Two spinless fermions on a ring with a barrier

Two spinless fermions (ħ = m = 1) move in the continuum on a ring of circumference 4, with −2 ≤ x ≤ 2, in the potential v(x) = χ[−0.25, 0.25], where χ is 1 on its interval and 0 elsewhere. They have the softened dipolar repulsion w(r) = 1/(r² + 1)^(3/2) along the chord r = (4/π)|sin(πΔx/4)|. E is the lowest level without flux. What does a flux Φ of half a quantum do?

Bounds, including those on w and one-particle levels, are rounded outwards (lower ones down, upper ones up). Tabulated gaps come from the printed numbers.

The lowest one-particle levels are:
Φ | orbital | free wavenumber | energy to first order in v | certified at least
0 | 1 | 0 | 0 + 0.125 | 0.098
0 | 2, 3 | ±(1/2)π | 1.234 + 0.125 ± 0.113 | 1.245, 1.471
0 | 4, 5 | ±π | 4.935 + 0.125 ± 0.080 | 4.978, 5.149
½ | 1, 2 | ±(1/4)π | 0.308 + 0.125 ± 0.122 | 0.311, 0.525
½ | 3, 4 | ±(3/4)π | 2.776 + 0.125 ± 0.098 | 2.801, 3.007
Dropping w gives E ≥ 0.098 + 1.245 = 1.343, and w ≥ w(4/π) ≥ 0.235 raises that to 1.578.

A preliminary trial state gives E ≤ 1.67. Bazley's inequality w ≥ P[P(w + c)⁻¹P]⁻¹P − c holds for any projection P and shift c > 0. If P keeps the orbital products with energy under the cutoff 1.67 + c, all others stay at or above 1.67, and a finite matrix gives the bound. For the orbitals (1,2) alone, ⟨w⟩ ≈ 0.508 − 0.180 ≈ 0.328 would become 1/0.30088 − 3 ≈ 0.324 at c = 3. The cutoff 4.67 keeps (1,2), (1,3) and (2,3), where 1/(w + 3) ≈ [[0.301, 0, −0.002], [0, 0.300, 0], [−0.002, 0, 0.290]]. From unrounded entries and orbital energies, H becomes [[1.668, 0, 0.020], [0, 1.902, 0], [0.020, 0, 3.161]], which gives 1.667. The final trial state's main configurations in the first eight orbitals have these uncertified weights.
orbitals | energy | in that matrix's lowest state | in the final trial state
(1,2) | 0.098 + 1.245 = 1.343 | 0.9998 | 0.9993
(2,5) | 1.245 + 5.149 = 6.394 | left out | 0.0003
(3,4) | 1.471 + 4.978 = 6.449 | left out | 0.0003
all others | – | 0.0002 | 0.0001

Rayleigh–Ritz gives upper bounds, and gaps are relative to w's effect, 0.326.
c | cutoff | states | lower | upper | gap | time
3 | 4.67 | 3 | 1.6673 | 1.6719 | 1.4% | 30 ms
10 | 11.67 | 12 | 1.66893 | 1.66904 | 0.034% | 30 ms
30 | 31.67 | 37 | 1.6689630 | 1.6689710 | 0.0025% | 40 ms
So 1.6689630 ≤ E ≤ 1.6689710. Even without w, the enclosures of the orbital energies would leave a gap of 7.6×10⁻⁶. The trial state has ⟨w⟩ ≈ 0.322 and largest natural occupations 1.000, 1.000, under 0.001, under 0.001.

The same method encloses the other state.
state | bound without w | main orbitals and weight | lower | upper | minus E
lowest level at Φ = ½ | 0.836 | (1,2), over 99% | 1.164891 | 1.164905 | [−0.5040800, −0.5040580]
The flux lowers the ground state by between 0.5040580 and 0.5040800.

Other repulsions give:
w | ground state at Φ = 0 | at Φ = ½ | shift
0.1/(r² + 1)^(3/2) | [1.37669, 1.37670] | [0.87000, 0.87003] | [−0.50670, −0.50666]
0.25/(r² + 1)^(3/2) | [1.42574, 1.42576] | [0.91950, 0.91953] | [−0.50626, −0.50621]
0.5/(r² + 1)^(3/2) | [1.50719, 1.50721] | [1.00168, 1.00170] | [−0.50553, −0.50549]
1.5/(r² + 1)^(3/2) | [1.82929, 1.82931] | [1.32663, 1.32666] | [−0.50268, −0.50263]